The transverse-field Ising model on a polyhedron of 10 triangles and 3 quadrilaterals, at Γ = 2

With Pauli matrices on 10 sites, H = C − Γ Σ Xᵢ and C = Σ J ZᵢZⱼ over 21 bonds:
J = 2 on 2–4, 2–7, 2–10, 4–6, 4–9, 6–7, 6–8, 8–9, 9–10
J = 1 on 1–4, 3–4, 4–5
J = −1 on 1–2, 1–9, 2–3, 3–6, 5–6, 5–9, 7–8, 7–10, 8–10
Bound the lowest energy E₀.

Bounds are rounded outwards (lower ones down, upper ones up), and the values g(b) are rounded down before they are summed. Errors come from the printed bounds.

C is least, −30, in 2 configurations, such as {1,2,3,5,6,9} down. So −30 − 10×2 = −50 ≤ E₀ ≤ −30. Give each site half of its bonds' energy, of size at most ½Σ|J|. Xᵢ anticommutes with that, so E₀ ≥ −3×√(2² + 1.5²) − 3×√(2² + 3²) − 3×√(2² + 4²) − √(2² + 4.5²) ≥ −36.658.

No off-diagonal element is positive, so E₀ ≥ min Hψ/ψ over configurations, for any ψ > 0 (Barta). Take ψ = r^(C/2) with r = 0.8061. If flipping site i raises C by 2bᵢ, then Hψ/ψ = Σ g(bᵢ) with g(b) = −b/2 − 2×0.8061ᵇ, which is at least −4.788 at b = 9, −4.357 at 8, −3.943 at 7, −3.549 at 6, −3.181 at 5, −2.845 at 4, −2.548 at 3, −2.3 at 2, −2.113 at 1, −2 at 0, −1.982 at −1, −2.078 at −2, −2.319 at −3, −2.737 at −4, −3.377 at −5, −4.29 at −6, −5.543 at −7, −7.219 at −8, −9.417 at −9. The worst configuration at 8 of the 20 values of C:
C | configurations | down spins of the worst | Hψ/ψ
−30 | 2 | {1,2,3,5,6,9} | g(9) + 3g(8) + 3g(6) + 3g(3) ≥ −36.15
−24 | 6 | {1,2,3,6,9} | g(8) + g(7) + 5g(6) + 2g(3) + g(−3) ≥ −33.46
−18 | 12 | {4,7,8} | g(9) + g(8) + 4g(4) + 3g(3) + g(−6) ≥ −32.459
−12 | 34 | {1…6,9} | 3g(6) + 3g(4) + 3g(1) + g(−9) ≥ −34.938
−8 | 54 | {1,2,5,6} | 3g(6) + g(3) + 2g(2) + 2g(1) + g(−3) + g(−8) ≥ −31.559
0 | 138 | {7,8} | 3g(4) + 3g(1) + 2g(0) + g(−6) + g(−9) ≥ −32.581
6 | 108 | {1,2,3,5,7} | g(4) + 3g(1) + g(0) + g(−1) + g(−2) + 2g(−4) + g(−8) ≥ −27.937
18 | 2 | {1,3,5} | 3g(−1) + 3g(−2) + g(−3) + 3g(−8) ≥ −36.156
The other 12 values of C give at least −34.037, so Barta's bound is E₀ ≥ −36.156.

The eigenvector certifies −33.85594 ≤ E₀ ≤ −33.85593. It has mean X ≈ 0.38, and weight ≈ 0.65 on the 2 minima of C. Optimized Barta and Rayleigh bounds, with sizes counted after symmetry, and errors from that upper end relative to the 3.85593 that it gains below −30:
  log ψ ∝ C (1 parameter): −36.147 (59%) and −33.394 (12%)
  a weight per bond (5 parameters): −34.844 (26%) and −33.457 (10%)
  + ZᵢZⱼ at distance 2 (12 parameters): −34.235 (9.8%) and −33.715 (3.7%)
  + any function of each bᵢ (28 parameters): −33.889 (0.86%) and −33.8477 (0.21%)
Minimizing ⟨H⟩ subject only to ⟨O†O⟩ ≥ 0 needs no enumeration. It gives −34.260 (10%; 40 moments) with O spanned by 1 and single Paulis, −34.260 (10%; 97 moments) with bond ZZ too and −33.880 (0.62%; 659 moments, 0.5 s) with all bond strings.

The two simple lower bounds at other fields, each retuned:
Γ | anticommutation ≥ | r | Barta ≥ | E₀ ≤
0.25 | −30.13 | 0.624 | −30.25 | −30.06
1 | −31.88 | 0.733 | −31.96 | −30.98
3 | −43.20 | 0.852 | −42.23 | −38.52
10 | −104.94 | 0.9497 | −103.87 | −101.34